A Delsarte–Yudin test of the axes through the 3-element subsets of 9 objects as a ground state of 1/r⁴ on ℝP⁷

N = 84 undirected axes in ℝ⁸ act as classical particles. Two at an angle θ have the distance r = sin θ. The energy E sums 1/r⁴ over all 3486 pairs, and E₀ is its minimum. The candidate is the axes through the vectors in ℝ⁹ with 3 entries 6 and 6 entries −3, normalized, in the hyperplane of zero sum.

Bounds are rounded outwards (lower ones down, upper ones up). Unlike other decimals, differences from a bound (also as percentages) use its printed value.

Each has squared length 162. Moving j of the positive entries, in C(3, j) C(6, j) ways, lowers the dot product by 81j, so the inner product of the unit vectors is 1 − (1/2)j. For axes these inner products are squared.

With t = cos²θ, a pair has f(t) = 1/(1 − t)². The zonal polynomials of ℝP⁷ are P₁ = (8t − 1)/7, P₂ = (40t² − 20t + 1)/21, P₃ = (896t³ − 840t² + 180t − 5)/231, … Decimals are calculated from unrounded values, and then rounded.
t | partners n | f | P₁ | P₂ | P₃
0 | 45 | 1 | −1/7 | 1/21 | −5/231
1/4 | 38 | 16/9 | 1/7 | −1/14 | 1/154
So E/N = ½ Σ n f = 1013/18. The candidate's structure factors S_k = 1 + Σ n P_k are S₁ = 0, S₂ = 3/7, S₃ = 3/11, so it's a 1-design. Any configuration's S_k are sums of squares, and for h = Σ c_k P_k,
2E/N = 84c₀ − h(1) + Σ n (f − h) + Σ_(k≥1) c_k S_k.
A bound needs h ≤ f and c₁, c₂, … ≥ 0.

Interpolating f at its own 0, 1/4, 1/4 gives Newton coefficients 1, 28/9, 176/27, and h = 193/135 + (112/27) P₁ + (154/45) P₂. It proves E₀/N ≥ 55.544, and misses the candidate by (c₂S₂)/2 ≈ 0.73.

In an ideal 2-design, the 83 partners would have Σt = 19/2, Σt² = 43/20. Radau quadrature puts them at 0 and the root of 190t − 43, that is at 0, 0.2263, with weights 41.02, 41.98. Let h touch f nearby. The divided differences of f at 0, 2/9, 2/9 are
order 0: 1, 81/49, 81/49
order 1: 144/49, 1458/343
order 2: 2025/343
Newton's products expand as
t = 1/8 + (7/8) P₁
t(t − 2/9) = 7/720 + (35/144) P₁ + (21/40) P₂
So h = 1117/784 + (3141/784) P₁ + (1215/392) P₂. The slack f − h = (81/343)t(t − 2/9)²(32 − 25t)/(1 − t)² is nonnegative on [0, 1). Hence E₀/N ≥ (84c₀ − h(1))/2 = (84 × 1117/784 − 418/49)/2, and
55.573 ≤ E₀/N ≤ 56.278.

These bounds differ by 0.705, which is 7.0% of the 10.1 saved over random positions. Of the slack, 5.6% comes from t = 1/4 and 94.4% from S₂. The candidate is not a ground state: numerical descent reaches a verified E/N ≤ 55.748, which is below the candidate's E/N by 0.530, or 75% of the gap. So 55.573 ≤ E₀/N ≤ 55.748.

Lower degrees give 52.9 (degree 1, contacts at 0.114).